A Delsarte–Yudin test of the axes through the 3-element subsets of 17 objects as a ground state of −ln r on ℝP¹⁵

N = 680 undirected axes in ℝ¹⁶ act as classical particles. Two at an angle θ have the distance r = sin θ. The energy E sums −ln r over all 230860 pairs, and E₀ is its minimum. The candidate is the axes through the vectors in ℝ¹⁷ with 3 entries 14 and 14 entries −3, normalized, in the hyperplane of zero sum.

Bounds are rounded outwards (lower ones down, upper ones up). Unlike other decimals, differences from a bound (also as percentages) use its printed value, and shares of the slack are rounded so that they add up.

Each has squared length 714. Moving j of the positive entries, in C(3, j) C(14, j) ways, lowers the dot product by 289j, so the inner product of the unit vectors is 1 − (17/42)j. For axes these inner products are squared.

With t = cos²θ, a pair has f(t) = −½ ln(1 − t). The zonal polynomials of ℝP¹⁵ are P₁ = (16t − 1)/15, P₂ = (120t² − 36t + 1)/85, P₃ = (704t³ − 440t² + 60t − 1)/323, P₄ = (18304t⁴ − 18304t³ + 5280t² − 440t + 5)/4845, P₅ = (53248t⁵ − 74880t⁴ + 34944t³ − 6240t² + 360t − 3)/7429, … Decimals are calculated from unrounded values, and then rounded.
t | partners n | f | P₁ | P₂ | P₃ | P₄ | P₅
16/441 | 273 | 0.0184779 | −37/1323 | −113/64827 | 0.0019545 | −0.0010023 | 0.00045629
9/196 | 364 | 0.023503 | −13/735 | −113/24010 | 12395/4470662 | −0.0011893 | 0.00046235
625/1764 | 42 | 0.218717 | 2059/6615 | 25237/648270 | −0.011344 | −0.0028373 | 0.0017145
So E/N = ½ Σ n f = 11.3928. The candidate's structure factors S_k = 1 + Σ n P_k are S₁ = 0, S₂ = 153/343, S₃ = 2.0663, S₄ = 0.17432, S₅ = 1.3649, so it's a 1-design. Any configuration's S_k are sums of squares, and for h = Σ c_k P_k,
2E/N = 680c₀ − h(1) + Σ n (f − h) + Σ_(k≥1) c_k S_k.
A bound needs h ≤ f and c₁, c₂, … ≥ 0.

Interpolating f at its own 16/441, 16/441, 9/196, 9/196, 625/1764, 625/1764 gives Newton coefficients 0.0184779, 0.518824, 0.270986, 0.189035, 0.201137, 0.235451, and h = 0.0344382 + 0.56223 P₁ + 0.301953 P₂ + 0.19621 P₃ + 0.108555 P₄ + 0.0328495 P₅. It proves E₀/N ≥ 11.090, and misses the candidate by (c₂S₂ + c₃S₃ + c₄S₄ + c₅S₅)/2 ≈ 0.30.

In an ideal 2-design, the 679 partners would have Σt = 83/2, Σt² = 73/12. Radau quadrature puts them at 0 and the root of 498t − 73, that is at 0, 0.1466, with weights 395.89, 283.11. Let h touch f nearby. The divided differences of f at 0, 1/7, 1/7 are
order 0: 0, 0.0770753, 0.0770753
order 1: 0.539527, 0.583333
order 2: 0.306642
Newton's products expand as
t = 1/16 + (15/16) P₁
t(t − 1/7) = 1/672 + (33/224) P₁ + (17/24) P₂
So h = 0.0341768 + 0.550982 P₁ + 0.217205 P₂. The slack f − h = t(t − 1/7)² f⁽³⁾(ξ)/6 is nonnegative, like every derivative of f. Hence E₀/N ≥ (680c₀ − h(1))/2 ≈ (680 × 0.0341768 − 0.80236)/2, and
11.218 ≤ E₀/N ≤ 11.393.

These bounds differ by 0.175, which is 58% of the 0.300 saved over random positions. Of the slack, 7.0% comes from t = 16/441, 9.8% from t = 9/196, 55.4% from t = 625/1764 and 27.8% from S₂.

Lower degrees give 10.70 (degree 1, contacts at 0.061).